Borromean windows of AAABB and its parts, in Gaussian wells

Particles move in the three-dimensional continuum at zero total momentum, with H = Σkᵢpᵢ² + gΣxᵢⱼ v(rᵢⱼ), p = −i∇ and v(r) = −exp(−r²). Here k = ħ²/2m is 1 for A and 1 for B, and x is 1 for AA, 1 for AB and 0.5 for BB. Like particles are bosons. For AAA, AAB, ABB, AAAB, AABB and AAABB, numbered as written, bound the critical g above which H has negative spectrum. Which can be bound while none of their parts is?

Bounds are rounded outwards (lower ones down, upper ones up), which can only narrow a proved window. The table's ratios come from the printed bounds, and are also rounded outwards.

Counting nodes at zero energy shows that p² + gv first binds at g₀ ∈ [2.684, 2.6841]. So a pair binds at g₀(kᵢ + kⱼ)/x, which is in [5.368, 5.369] for AA, [5.368, 5.369] for AB and [10.736, 10.737] for BB.
If the kinetic energy T is at least Σaᵢⱼpᵢⱼ², with each pᵢⱼ conjugate to rᵢⱼ, then H ≥ 0 for g ≤ g₀ min(a/x). The naive shares (kᵢ + kⱼ)/(number of bodies − 1) drop each pair's overall motion, and Hall and Post's (kᵢ + kⱼ)(mᵢ + mⱼ)/Σm do not. Better still, take a simplex with squared edges Dᵢⱼ, put (Dⱼₗ − Dᵢₗ)/2Dᵢⱼ of each spectator's pₗ into pᵢⱼ, match T whenever pᵢ = −pⱼ and the rest vanish, and tune D until a is nearly proportional to x. Shares and their equations are exact rationals, used unrounded, and decimals of a/x are rounded down. In the other direction, a trial state has negative energy above g = ⟨T⟩/⟨−Σxv⟩.

AAA. For AA, the naive a/x = 1 gives 2.684, and Hall and Post's 4/3 gives 3.578. A Gaussian with ⟨r²⟩ ≈ 3.00 has ⟨T⟩ ≤ 3.001 and ⟨Σxv⟩ ≤ −0.5773, so its energy is negative from g = 5.199.

AAB. For AA and AB, the naive a/x = (1, 1) gives 2.684, and Hall and Post's (4/3, 4/3) gives 3.578. Edges D₁₂ = 1 and D₁₃ = 1 give p₁₂ = (p₁ − p₂)/2 and p₁₃ = (p₁ − p₃)/2. Matching needs
a₁₂ + (1/2) a₁₃ = 2
(1/4) a₁₂ + (5/4) a₁₃ = 2
so T = (4/3) p₁₂² + (4/3) (p₁₃² + p₂₃²). Now a/x ≥ (4/3, 4/3), and nothing binds up to 3.578. A Gaussian with ⟨r²⟩ ≈ (3.00, 3.00) has ⟨T⟩ ≤ 3.000 and ⟨Σxv⟩ ≤ −0.5773, so its energy is negative from g = 5.197.

ABB. For AB and BB, the naive a/x = (1, 2) gives 2.684, and Hall and Post's (4/3, 8/3) gives 3.578. Edges D₁₂ = 21 and D₂₃ = 26 give p₁₂ = (p₁ − p₂)/2 + (5/42)p₃ and p₂₃ = (p₂ − p₃)/2. Matching needs
(505/441) a₁₂ + (1/4) a₂₃ = 2
(338/441) a₁₂ + a₂₃ = 2
so T = (1323/841) (p₁₂² + p₁₃²) + (668/841) p₂₃². Now a/x ≥ (1.573, 1.588), and nothing binds up to 4.221. A Gaussian with ⟨r²⟩ ≈ (2.90, 3.56) has ⟨T⟩ ≤ 2.943 and ⟨Σxv⟩ ≤ −0.4786, so its energy is negative from g = 6.150.

AAAB. For AA and AB, the naive a/x = (2/3, 2/3) gives 1.789, and Hall and Post's (1, 1) gives 2.684. Edges D₁₂ = 1 and D₁₄ = 1 give p₁₂ = (p₁ − p₂)/2 and p₁₄ = (p₁ − p₄)/2. Matching needs
(3/2) a₁₂ + (1/2) a₁₄ = 2
(1/2) a₁₂ + (3/2) a₁₄ = 2
so T = (p₁₂² + p₁₃² + p₂₃²) + (p₁₄² + p₂₄² + p₃₄²). Now a/x ≥ (1, 1), and nothing binds up to 2.684. A Gaussian with ⟨r²⟩ ≈ (3.00, 3.00) has ⟨T⟩ ≤ 4.501 and ⟨Σxv⟩ ≤ −1.154, so its energy is negative from g = 3.901.

AABB. For AA, AB and BB, the naive a/x = (2/3, 2/3, 4/3) gives 1.789, and Hall and Post's (1, 1, 2) gives 2.684. Edges D₁₂ = 35, D₁₃ = 38 and D₃₄ = 44 give p₁₂ = (p₁ − p₂)/2, p₁₃ = (p₁ − p₃)/2 + (3/76)p₂ + (3/38)p₄ and p₃₄ = (p₃ − p₄)/2. Matching needs
a₁₂ + 0.8483 a₁₃ ≈ 2
(1/4) a₁₂ + 1.4699 a₁₃ + (1/4) a₃₄ ≈ 2
1.3407 a₁₃ + a₃₄ ≈ 2
so T ≈ 1.081 p₁₂² + 1.084 (p₁₃² + p₁₄² + p₂₃² + p₂₄²) + 0.5468 p₃₄². Now a/x ≥ (1.080, 1.083, 1.093), and nothing binds up to 2.898. A Gaussian with ⟨r²⟩ ≈ (2.80, 3.01, 3.46) has ⟨T⟩ ≤ 4.464 and ⟨Σxv⟩ ≤ −1.056, so its energy is negative from g = 4.228.

AAABB. For AA, AB and BB, the naive a/x = (1/2, 1/2, 1) gives 1.342, and Hall and Post's (4/5, 4/5, 8/5) gives 2.147. Edges D₁₂ = 16, D₁₄ = 17 and D₄₅ = 19 give p₁₂ = (p₁ − p₂)/2, p₁₄ = (p₁ − p₄)/2 + (1/34)(p₂ + p₃) + (1/17)p₅ and p₄₅ = (p₄ − p₅)/2. Matching needs
(3/2) a₁₂ + 0.8858 a₁₄ ≈ 2
(1/2) a₁₂ + 1.7569 a₁₄ + (1/4) a₄₅ ≈ 2
1.8737 a₁₄ + a₄₅ ≈ 2
so T ≈ 0.8379 (p₁₂² + p₁₃² + p₂₃²) + 0.8390 (p₁₄² + p₁₅² + p₂₄² + p₂₅² + p₃₄² + p₃₅²) + 0.4279 p₄₅². Now a/x ≥ (0.8378, 0.8390, 0.8558), and nothing binds up to 2.248. A Gaussian with ⟨r²⟩ ≈ (2.88, 3.04, 3.38) has ⟨T⟩ ≤ 5.976 and ⟨Σxv⟩ ≤ −1.826, so its energy is negative from g = 3.273.

Sums of correlated Gaussians (their number and time in brackets) give upper bounds. The last column is the critical g relative to the g at which one of the cluster's pairs first binds, so it is at most 1.
cluster | critical g ≥ | ≤, small basis | ≤, large basis | ratio
AAA | 3.578 | 4.266 (8, 0.1 s) | 4.262 (32, 2.0 s) | [0.666, 0.794]
AAB | 3.578 | 4.282 (8, 0.1 s) | 4.262 (32, 0.9 s) | [0.666, 0.794]
ABB | 4.221 | 4.964 (8, 0.1 s) | 4.937 (32, 0.8 s) | [0.786, 0.920]
AAAB | 2.684 | 3.407 (6, 0.1 s) | 3.388 (28, 3.0 s) | [0.499, 0.632]
AABB | 2.898 | 3.666 (10, 0.3 s) | 3.654 (48, 7.7 s) | [0.539, 0.681]
AAABB | 2.248 | 2.934 (6, 0.8 s) | 2.921 (28, 17 s) | [0.418, 0.545]
AAA is bound with no bound part for 4.262 < g ≤ 5.368. AAB is bound with no bound part for 4.262 < g ≤ 5.368. ABB is bound with no bound part for 4.937 < g ≤ 5.368. AAAB is bound with no bound part for 3.388 < g ≤ 3.578. AABB has negative spectrum before any pair does, but AAB is only excluded up to 3.578, so which of them binds first is undecided. AAABB has negative spectrum before any pair does, but AAAB is only excluded up to 2.684, so which of them binds first is undecided.